Bounding an observable with 2-RDM conditions: 7 electrons in 7 orbitals of the radical B[C](F)F

The radical CH₂BF₂ (SMILES B[C](F)F, with its heavy atoms numbered from the left). Bond lengths in Å: B–C 1.50; B–H5, B–H6 1.16. We keep 7 electrons in 7 delocalized ROHF/6-31G* orbitals of the doublet, named by their main parts, and freeze the other 24. Filled in the mean field: 1 = p(F4), 2 = σ(B–H5) + σ(B–H6), 3 = σ(B–H5) − σ(B–H6). Half filled: 4 = π(B–C). Empty: 5 = π*(B–C), 6 = σ*(B–H5) + σ*(B–H6), 7 = σ*(B–H5) − σ*(B–H6).

H = Σ h_pq E_pq + ½ Σ (pq|rs)(E_pq E_rs − δ_qr E_ps), where E_pq = a_p†a_q + b_p†b_q, and a and b annihilate up and down electrons. Our bounds are for this finite model, defined by these rounded integrals, with h_pq = h_qp, (pq|rs) = (qp|rs) = (rs|pq) and all others zero. Repulsion integrals under 2 were replaced by their mean field. All energies are in millihartree.
h11 = −2607, h22 = −2585, h33 = −2461, h44 = −2146, h55 = −2064, h66 = −1768, h77 = −1690, h14 = 20, h15 = −25, h23 = −29, h26 = −154, h36 = 18, h37 = −142, h45 = −108, h67 = −17
(11|11) = 844, (11|22) = 176, (11|33) = 187, (11|44) = 343, (11|55) = 259, (11|66) = 174, (11|77) = 199, (22|22) = 508, (22|33) = 476, (22|44) = 276, (22|55) = 380, (22|66) = 499, (22|77) = 470, (33|33) = 477, (33|44) = 287, (33|55) = 367, (33|66) = 469, (33|77) = 480, (44|44) = 458, (44|55) = 389, (44|66) = 272, (44|77) = 314, (55|55) = 433, (55|66) = 377, (55|77) = 391, (66|66) = 516, (66|77) = 476, (77|77) = 516
(14|14) = 40, (15|15) = 14, (23|23) = 155, (24|24) = 9, (25|25) = 41, (26|26) = 94, (27|27) = 54, (34|34) = 5, (35|35) = 13, (36|36) = 74, (37|37) = 95, (45|45) = 100, (46|46) = 8, (47|47) = 5, (56|56) = 36, (57|57) = 11, (67|67) = 110
(11|14) = −115, (11|15) = 55, (11|23) = 15, (11|26) = 7, (11|36) = −9, (11|37) = 25, (11|45) = −87, (11|67) = 9, (22|14) = 15, (22|15) = −3, (22|26) = 37, (22|37) = −4, (22|45) = 77, (33|14) = 16, (33|15) = −4, (33|37) = 2, (33|45) = 65, (44|14) = 34, (44|15) = −22, (44|26) = 31, (44|37) = 56, (44|45) = −71, (55|14) = 28, (55|15) = −14, (55|26) = 67, (55|37) = 63, (55|45) = 21, (66|14) = 14, (66|15) = −2, (66|26) = 26, (66|37) = −20, (66|45) = 78, (77|14) = 19, (77|15) = −5, (77|26) = 6, (77|37) = 22, (77|45) = 65
(14|15) = −23, (14|23) = −2, (14|26) = 3, (14|37) = 5, (14|45) = −8, (15|45) = 12, (23|27) = −43, (23|36) = −76, (23|67) = 119, (24|25) = 19, (24|46) = 8, (24|56) = 16, (25|46) = 16, (25|56) = 36, (26|37) = 66, (26|45) = 24, (27|36) = 56, (27|67) = −52, (34|35) = 7, (34|47) = 4, (34|57) = 6, (35|47) = 6, (35|57) = 10, (36|67) = −76, (37|45) = 11, (46|56) = 16, (47|57) = 7

We want two-sided bounds on A = m3n6, a charge correlation of orbitals 3 and 6, in the lowest doublet. Which conditions matter for it? The variational 2-RDM (two-electron reduced density matrix) lower bound, or bootstrap, is a semidefinite program. Its unknowns are the one- and two-body moments (expectation values), and it minimizes ⟨H⟩ under conditions that the true state meets. The moments that it finds, the minimizer, need not be those of any state. They can be taken real, and averaged over spin rotations and the changes of orbitals' signs that leave H unchanged. For an open shell, averaging over rotations makes the program smaller but the bound weaker. We start with the sum rules ⟨N⟩ = 7, ⟨E_pq N⟩ = 7⟨E_pq⟩ and ⟨S²⟩ = ¾, and with ⟨O†O⟩ ≥ 0 for every O that removes two electrons (the P condition), adds two (Q) or moves one (G). To bound A, we minimize ⟨A⟩ or ⟨−A⟩ instead, with the ceiling ⟨H⟩ ≤ −10845.99, which is just above the energy of CI in the configurations 2221000, 2111011, 2021020, 2201002, 2201020, 2021200, 2120110, 2021002, 2022100, 1221100, 0222100 and 2121010. We build several such CI states with the help of the exact eigenvector, and pick one with a small error. At each step we try further conditions, going on to larger ones, up to a limit, if none gains much. We shortlist them by their results, and from that list keep the cheapest that narrows the range at least half as much as the best. Tables also give the gain in the energy bound.

For orbital 1, say, α1 = a1†a1, β1 = b1†b1, α1′ = 1 − α1, n1 = E11, m1 = 2 − n1, q1 = n1 − 1, S1 is its spin, and z1, s1 and d1 project on zero, single and double occupation. A configuration lists the number of electrons in each orbital. We compare with a trial state, here the lowest doublet eigenvector, at −10846.952. Its main configurations, with their weights rounded down, are 2221000 98.2%, 2111011 0.55%, 2021020 0.28%, 2201002 0.27%, 2201020 0.21%, 2021200 0.10%. Numbers are computed in floating point unless they are called proved. Proved bounds are rounded outwards. Unproved energies and gains can be off by 1 in their last digit, as we round them so that they add up. Working uses the printed numbers, an expectation value given without working uses the unrounded moments, and a 0 may be a small number rounded.

The trial state has ⟨A⟩ = 0.0146. Adding λA to H, made Hermitian, would change its energy by λ⟨A⟩ − ½χλ² to second order, with χ = 0.0559 per hartree. So actual states with a small extra energy g can shift ⟨A⟩ by about √(2χg). P, Q and G bound the energy by −10851.463, which is g = 5.473 below the ceiling, and that suggests a range of ±0.0247. Diagonalizing H + λA for all λ shows that actual doublet states within that g shift it by −0.0133 and +0.0386 at most.

Step 1. The range is 0.0022 to 0.0712, a width of 0.0690. We always look at the end that is further from the trial state's value. Here that is the upper end, the minimizer of ⟨−A⟩. We show a few of the moments, rounded, in units of 10⁻⁴. We mostly pick ones that differ a lot from the trial state's, or that A or a test below depends on.
moment | meaning | trial state | minimizer
m3 | holes in orbital 3 | 159 | 403
z2 | orbital 2 empty | 50 | 134
m2n6 | holes in orbital 2 times electrons in orbital 6 | 180 | 505
m3n6 | holes in orbital 3 times electrons in orbital 6 | 146 | 712
S2·S4 | spin correlation of orbital 2 and π(B–C) | −1 | −50
E63² | a pair from orbital 3 to orbital 6 | −935 | −2151
E62E73 | electrons from orbital 2 to orbital 6 and from orbital 3 to orbital 7 | −818 | −1051
Against the trial state, the minimizer changes the terms of H that move no electrons by +26.05. Among the others, it saves most on moving a pair from orbital 3 to orbital 6 (−9.00), then two electrons from orbitals 2 and 3 to orbitals 6 and 7 (−3.53), then two electrons from orbital 2 and π(B–C) to π*(B–C) and orbital 6 (−3.33).

To find the numbered tests, we scan thousands of simple inequalities at the minimizer, and pick a few that it breaks, favouring short ones with a large estimated gain.

(1) W = S2·S4 − 3 S2·S7 vanishes unless orbital 2 has an unpaired electron. If only orbital 4 has one too, W ≥ −¾, and if only 7 has, W ≥ −¾. If both have, W is −½ in the quartet and ½ ± ½√13 in the doublets. So, rounding down, W ≥ −(11/8) s2.
⟨(11/8) s2 + S2·S4 − 3 S2·S7⟩ = (11/8)(10) + (−50) − 3(11) ≈ −69, which is impossible. The trial state gives 80.

(2) The spin of π(B–C) can couple to orbital 2 only while that holds one electron, and S2·S4 is −¾ in a singlet and ¼ in a triplet. So S2·S4 ≥ −¾ s2.
⟨¾ s2 + S2·S4⟩ = ¾(10) + (−50) = −42.5, which is impossible. The trial state gives 48.

(3) An odd number of electrons in orbitals 2, 3 and 6 leaves a net spin. With Y = m2 + m3 − n6 − 1 and T = S2 − S3 + S6, Y + 2Tz is odd, so its square is at least 1, and averaging over rotations gives 3Y² + 4T² ≥ 3.
⟨Y²⟩ = ⟨1 − m2 − m3 + 3 n6 + 2 z2 + 2 z3 + 2 d6 + 2 m2m3 − 2 m2n6 − 2 m3n6⟩ = 10000 − 278 − 403 + 3(389) + 2(134) + 2(185) + 2(182) + 2(373) − 2(505) − 2(712) = 9800
⟨T²⟩ = ⟨¾ s2 + ¾ s3 + ¾ s6 − 2 S2·S3 + 2 S2·S6 − 2 S3·S6⟩ = ¾(10) + ¾(33) + ¾(25) − 2(3) + 2(−8) − 2(7) = 15
⟨3Y² + 4T² − 3⟩ = 3(9800) + 4(15) − 30000 = −540, which is impossible. The trial state gives 668.

Erdahl's T1 condition is ⟨O†O + OO†⟩ ≥ 0 for any sum O of products of three annihilators. The three-body terms cancel. T2 is like T1, but for products of a creator followed by two annihilators. Braces limit O to some orbitals. Three sets in braces give the orbitals for each of O's three factors. We can ask that a few orbitals have a positive reduced density matrix, with only the electron numbers and spins that the other orbitals can complete. Its higher moments are new unknowns, shared with any other condition on those orbitals. The Brillouin conditions are ⟨[H, E_pq]⟩ = 0, which holds in any eigenstate.
A condition's cost is its number of Lagrange multipliers: one for an equation or inequality, and r(r + 1)/2 for each spin block with r rows, which makes 3724 for P, Q and G.
To search for good orbitals for a type of condition, we estimate the gains of many choices for the end that we look at, solve with up to three of the most promising, and list the best for that end. Other candidates may just take the orbitals of a numbered test. In all we solve with 17 conditions, and list 9.
condition | cost | energy gain | least ⟨A⟩ | greatest ⟨A⟩ | width
(3) alone | 1 | 0.000 | 0.0022 | 0.0692 | 0.0670
(2) alone | 1 | 0.000 | 0.0022 | 0.0705 | 0.0683
(1) alone | 1 | 0.000 | 0.0022 | 0.0703 | 0.0681
Brillouin conditions | 21 | 0.000 | 0.0022 | 0.0712 | 0.0690
T1 on {2,3,6} | 37 | 0.007 | 0.0022 | 0.0647 | 0.0625
T2 on {2,4} | 39 | 0.000 | 0.0022 | 0.0705 | 0.0683
T2 on {2}†{2,6}{3,7} | 46 | 0.344 | 0.0023 | 0.0672 | 0.0649
density matrix of {2,3,6} | 105 | 0.231 | 0.0022 | 0.0616 | 0.0594
density matrix of {2,4,7} | 105 | 0.004 | 0.0022 | 0.0701 | 0.0679
The Brillouin conditions close 0% of the energy gap, and 0% of the range. We keep T1 on {2,3,6}.

Step 2. We look at the upper end, the minimizer of ⟨−A⟩.
moment | meaning | trial state | minimizer
m3 | holes in orbital 3 | 159 | 372
z2 | orbital 2 empty | 50 | 130
m2n6 | holes in orbital 2 times electrons in orbital 6 | 180 | 402
m3n6 | holes in orbital 3 times electrons in orbital 6 | 146 | 647
E63² | a pair from orbital 3 to orbital 6 | −935 | −1994

(4) This tests the amplitude for moving two electrons from orbitals 2 and 3 to orbitals 6 and 7 with the T1 operators u = a2b3a6, v = b2a3a6 and w = a6b6a7, writing (u,v) for ⟨u†v + vu†⟩.
(u,u) = ⟨α2β3α6 + α2′β3′α6′⟩ = ⟨½ n6 + ¼ m2m3 − ¼ m2n6 − ¼ m3n6 − ⅓ S2·S3 + ⅓ S2·S6 − ⅓ S3·S6⟩ = ½(377) + ¼(304) − ¼(402) − ¼(647) − ⅓(−2) + ⅓(−4) − ⅓(2) ≈ 0.9
(v,v) = ⟨β2α3α6 + β2′α3′α6′⟩ = ⟨½ n6 + ¼ m2m3 − ¼ m2n6 − ¼ m3n6 − ⅓ S2·S3 − ⅓ S2·S6 + ⅓ S3·S6⟩ = ½(377) + ¼(304) − ¼(402) − ¼(647) − ⅓(−2) − ⅓(−4) + ⅓(2) ≈ 4.9
(w,w) = ⟨α6β6α7 + α6′β6′α7′⟩ = ⟨1 − n6 − ½ n7 + d6 + ½ n6n7⟩ = 10000 − 377 − ½(172) + 172 + ½(165) = 9791.5
(u,v) = ⟨−a2†b3†b2a3⟩ = ⟨⅔ S2·S3⟩ = ⅔(−2) ≈ −1.3
(u,w) = ⟨−a7†b6†b3a2⟩ = ⟨−⅙ E62E73 − ⅓ E72E63⟩ = −⅙(−961) − ⅓(−743) ≈ 408
(v,w) = ⟨a7†b6†b2a3⟩ = ⟨⅓ E62E73 + ⅙ E72E63⟩ = ⅓(−961) + ⅙(−743) ≈ −444
For O = 12u − 12v − w, (O,O) = 144(0.9) + 144(4.9) + 9791.5 − 288(−1.3) − 24(408) + 24(−444) ≈ −9447, which is impossible. The trial state gives 8643.

(5) Let T = S2 + S4 + S5, the spin of orbital 2, π(B–C) and π*(B–C), and X = s4 − s2 − s5. If just 4 is singly occupied, X = 1 and a spin is left over, so T² ≥ ¾. Otherwise X ≤ 0. So T² ≥ ¾X.
⟨T² − ¾X⟩ = ⟨(3/2) s2 + (3/2) s5 + 2 S2·S4 + 2 S2·S5 + 2 S4·S5⟩ = (3/2)(2) + (3/2)(11) + 2(−38) + 2(1) + 2(−13) = −80.5, which is impossible. The trial state gives 124.

Doublet or quartet limits O to that spin.
We solve with 18 conditions, and list 10.
condition | cost | energy gain | least ⟨A⟩ | greatest ⟨A⟩ | width
(4) alone | 1 | 0.000 | 0.0022 | 0.0622 | 0.0600
(4) with any coefficients | 6 | 0.000 | 0.0022 | 0.0621 | 0.0599
density matrix of {6,7} | 15 | 0.001 | 0.0022 | 0.0644 | 0.0622
Brillouin conditions | 21 | 0.000 | 0.0022 | 0.0647 | 0.0625
doublet T2 on {5}†{2,6}{4,5} | 36 | 0.062 | 0.0022 | 0.0640 | 0.0618
T1 on {2,6}{6,7}{2,3,6} | 101 | 0.340 | 0.0022 | 0.0592 | 0.0570
(5) for every choice of orbitals | 105 | 0.000 | 0.0022 | 0.0645 | 0.0623
T1 on {2,3,6,7} | 220 | 0.612 | 0.0025 | 0.0581 | 0.0556
quartet T2 on {2,3,6,7} | 300 | 0.783 | 0.0026 | 0.0602 | 0.0576
T1 on {2,6}{3,7}{2,4,5,6,7} | 543 | 1.210 | 0.0024 | 0.0524 | 0.0500
We keep T1 on {2,3,6,7}.

Step 3. We look at the upper end, the minimizer of ⟨−A⟩.
moment | meaning | trial state | minimizer
d5 | π*(B–C) doubly occupied | 14 | 57
m3 | holes in orbital 3 | 159 | 365
z2 | orbital 2 empty | 50 | 100
m3n6 | holes in orbital 3 times electrons in orbital 6 | 146 | 581
E63² | a pair from orbital 3 to orbital 6 | −935 | −1980

(6) The spin of orbital 3 can couple to orbital 2 only while that holds one electron. So S2·S3 ≥ −¾ s2.
⟨¾ s2 + S2·S3⟩ = ¾(28) + (−31) = −10, which is impossible. The trial state gives 7.2.

(7) The spin of π*(B–C) can't pair fully with π(B–C) and orbital 6 at once. They have spin j ≤ 1, and its product with a spin ½ is at least −(j + 1)/2. So S5·(S4 + S6) ≥ −s5.
⟨s5 + S4·S5 + S5·S6⟩ = 9 + (−25) + (−5) = −21, which is impossible. The trial state gives 13.

We solve with 27 conditions, and list 10. From a long list like this one we also drop some at random, but never the best of all for that end.
condition | cost | energy gain | least ⟨A⟩ | greatest ⟨A⟩ | width
(6) alone | 1 | 0.057 | 0.0025 | 0.0580 | 0.0555
Brillouin conditions | 21 | 0.000 | 0.0025 | 0.0581 | 0.0556
(6) for every choice of orbitals | 42 | 0.066 | 0.0026 | 0.0577 | 0.0551
quartet T1 on {1,2,4,5,6} | 55 | 0.002 | 0.0025 | 0.0580 | 0.0555
density matrix of {4,5,6} | 105 | 0.121 | 0.0026 | 0.0577 | 0.0551
density matrix of {1,4,5} | 105 | 0.296 | 0.0026 | 0.0564 | 0.0538
T2 on {2,5,6}†{4,5}{2,4,6} | 681 | 0.411 | 0.0027 | 0.0544 | 0.0517
density matrix of {2,3,6,7} | 943 | 1.615 | 0.0031 | 0.0470 | 0.0439
T1 on {2,3,4,5,6,7} | 2695 | 1.962 | 0.0036 | 0.0461 | 0.0425
quartet T2 on {2,3,5,6,7}†{2,4,5,6,7}{3,4,5,6,7} | 2850 | 1.418 | 0.0033 | 0.0507 | 0.0474
We keep the density matrix of {2,3,6,7}.

Step 4. We look at the upper end, the minimizer of ⟨−A⟩.
moment | meaning | trial state | minimizer
d5 | π*(B–C) doubly occupied | 14 | 36
m3 | holes in orbital 3 | 159 | 325
m3n6 | holes in orbital 3 times electrons in orbital 6 | 146 | 470
S4·S5 | spin correlation of π(B–C) and π*(B–C) | −2 | −29
E63² | a pair from orbital 3 to orbital 6 | −935 | −1765

(8) While π*(B–C) holds one electron, the other orbitals have spin 0 or 1, to make ½ in all. Then S5·S = ½(S² + S5² − (S − S5)²) is ¾ or −¼. So S5·S ≥ −¼ s5.
⟨S5·S⟩ = ⟨¾ s5 + S1·S5 + S2·S5 + S3·S5 + S4·S5 + S5·S6 + S5·S7⟩ = ¾(10) + 1 + 0 + 0 + (−29) + (−10) + 8 = −22.5
⟨¼ s5 + S5·S⟩ = ¼(10) + (−22.5) = −20, which is impossible. The trial state gives 13.9.

(9) W = S4·S5 − 2 S5·S7 vanishes unless π*(B–C) has an unpaired electron. If only orbital 4 has one too, W ≥ −¾, and if only 7 has, W ≥ −½. If both have, W is −¼ in the quartet and ¼ ± ½√7 in the doublets. So, rounding down, W ≥ −(9/8) s5.
⟨(9/8) s5 + S4·S5 − 2 S5·S7⟩ = (9/8)(10) + (−29) − 2(8) ≈ −34, which is impossible. The trial state gives 22.6.

T2′ extends T2 by letting each of its two squares add its own single annihilators, on any of the same orbitals, to O. The stability condition is ⟨[O†, [H, O]]⟩ ≥ 0 for every combination O of the E_pq, which keeps N and S and so can't lower the energy.
We solve with 34 conditions, and list 10.
condition | cost | energy gain | least ⟨A⟩ | greatest ⟨A⟩ | width
(8) for every choice of orbitals | 7 | 0.034 | 0.0031 | 0.0468 | 0.0437
Brillouin conditions | 21 | 0.000 | 0.0031 | 0.0470 | 0.0439
density matrix of {4,5,7} | 105 | 0.055 | 0.0031 | 0.0461 | 0.0430
T2 on {4,5}†{2,6}{4,5} | 172 | 0.192 | 0.0032 | 0.0451 | 0.0419
(9) for every choice of orbitals | 210 | 0.015 | 0.0031 | 0.0464 | 0.0433
density matrix of {2,4,5,6} | 943 | 0.850 | 0.0039 | 0.0399 | 0.0360
stability condition | 1225 | 0.000 | 0.0031 | 0.0470 | 0.0439
T1 on {2,3,4,5,6,7} | 2695 | 0.923 | 0.0042 | 0.0385 | 0.0343
quartet T2 on {2,3,4,5,6,7} | 4095 | 0.984 | 0.0041 | 0.0377 | 0.0336
T2′ on {2,3,4,5,6}†{3,4,5}{2,3,4,5} | 4120 | 0.655 | 0.0036 | 0.0410 | 0.0374
We keep the density matrix of {2,4,5,6}.

Step 5. We look at the upper end, the minimizer of ⟨−A⟩.
moment | meaning | trial state | minimizer
m3 | holes in orbital 3 | 159 | 288
z3 | orbital 3 empty | 50 | 107
m3n6 | holes in orbital 3 times electrons in orbital 6 | 146 | 399
E63² | a pair from orbital 3 to orbital 6 | −935 | −1671
E42E64 | electrons from orbital 2 to π(B–C) and from π(B–C) to orbital 6 | −191 | −705

(10) This tests the amplitude for moving an electron from orbital 2 to orbital 6 with the T2 operators u = b2†a2a6, v = b3†a3a6 and w = b4†a2a4.
(u,u) = ⟨α2β2′α6 + α2′β2α6′⟩ = ⟨½ m2 − z2 + ⅔ S2·S6⟩ = ½(184) − 56 + ⅔(−7) ≈ 31
(v,v) = ⟨α3β3′α6 + α3′β3α6′⟩ = ⟨½ m3 − z3 + ⅔ S3·S6⟩ = ½(288) − 107 + ⅔(6) = 41
(w,w) = ⟨α2α4β4′ + α2′α4′β4⟩ = ⟨½ s4 + ⅔ S2·S4⟩ = ½(9963) + ⅔(−14) ≈ 4972
(u,v) = ⟨−a2†b3†b2a3⟩ = ⟨⅔ S2·S3⟩ = ⅔(−53) ≈ −35
(u,w) = ⟨−a6†b4†b2a4⟩ = ⟨−⅙ E62 − ⅙ E62q4 − ⅓ E42E64⟩ = −⅙(68) − ⅙(9) − ⅓(−705) ≈ 222
(v,w) = 0
For O = 20u + 15v − w, (O,O) = 400(31) + 225(41) + 4972 + 600(−35) − 40(222) − 30(0) = −3283, which is impossible. The trial state gives 4813.

We solve with 29 conditions, and list 10.
condition | cost | energy gain | least ⟨A⟩ | greatest ⟨A⟩ | width
Brillouin conditions | 21 | 0.004 | 0.0039 | 0.0398 | 0.0359
T2 on {2,3,4}†{2,3}{4,6} | 378 | 0.081 | 0.0040 | 0.0390 | 0.0350
T2 on {6,7}†{4,5}{2,3,6,7} | 664 | 0.144 | 0.0041 | 0.0377 | 0.0336
T1 on {1,3,4,5,6} | 875 | 0.130 | 0.0041 | 0.0393 | 0.0352
density matrix of {2,3,4,6} | 943 | 0.247 | 0.0042 | 0.0371 | 0.0329
quartet T2 on {2,4,5,7}†{2,4,5,6,7}{3,4,5,6,7} | 1830 | 0.383 | 0.0042 | 0.0357 | 0.0315
T1 on {2,3,4,5,6,7} | 2695 | 0.539 | 0.0047 | 0.0349 | 0.0302
quartet T2 on {2,4,5,6,7}†{2,4,5,6,7}{3,4,5,6,7} | 2850 | 0.420 | 0.0043 | 0.0354 | 0.0311
all of T1 | 6958 | 0.643 | 0.0048 | 0.0342 | 0.0294
T2 on {2,4,5,6,7}†{2,3,4,5}{2,4,6,7} | 12015 | 0.566 | 0.0046 | 0.0345 | 0.0299
We keep quartet T2 on {2,4,5,7}†{2,4,5,6,7}{3,4,5,6,7}.

In one more step we solve with 20 conditions, but the one that we would keep narrows the range by only 5%. We stop without it.

For comparison, we add whole conditions to P, Q and G in place of ours.
condition | cost | energy gap | width | width with the Brillouin conditions too
all of T1 | 6958 | 1.573 | 0.0389 | 0.0389
all of T2′ | 74781 | 0.074 | 0.0222 | 0.0222

For the member of the multiplet with Sz = S, which S₊ annihilates, instead of the average over rotations, P, Q and G alone would cost 10675 and leave an energy gap of 2.665.

For the conditions that we kept, the Lagrange multipliers write A and −A as constants plus terms with nonnegative expectation values (sum-of-squares certificates, too long to print). Rounding them and the trial state, checking in exact arithmetic and rounding the result outwards proves 0.0041 ≤ ⟨A⟩ ≤ 0.0357.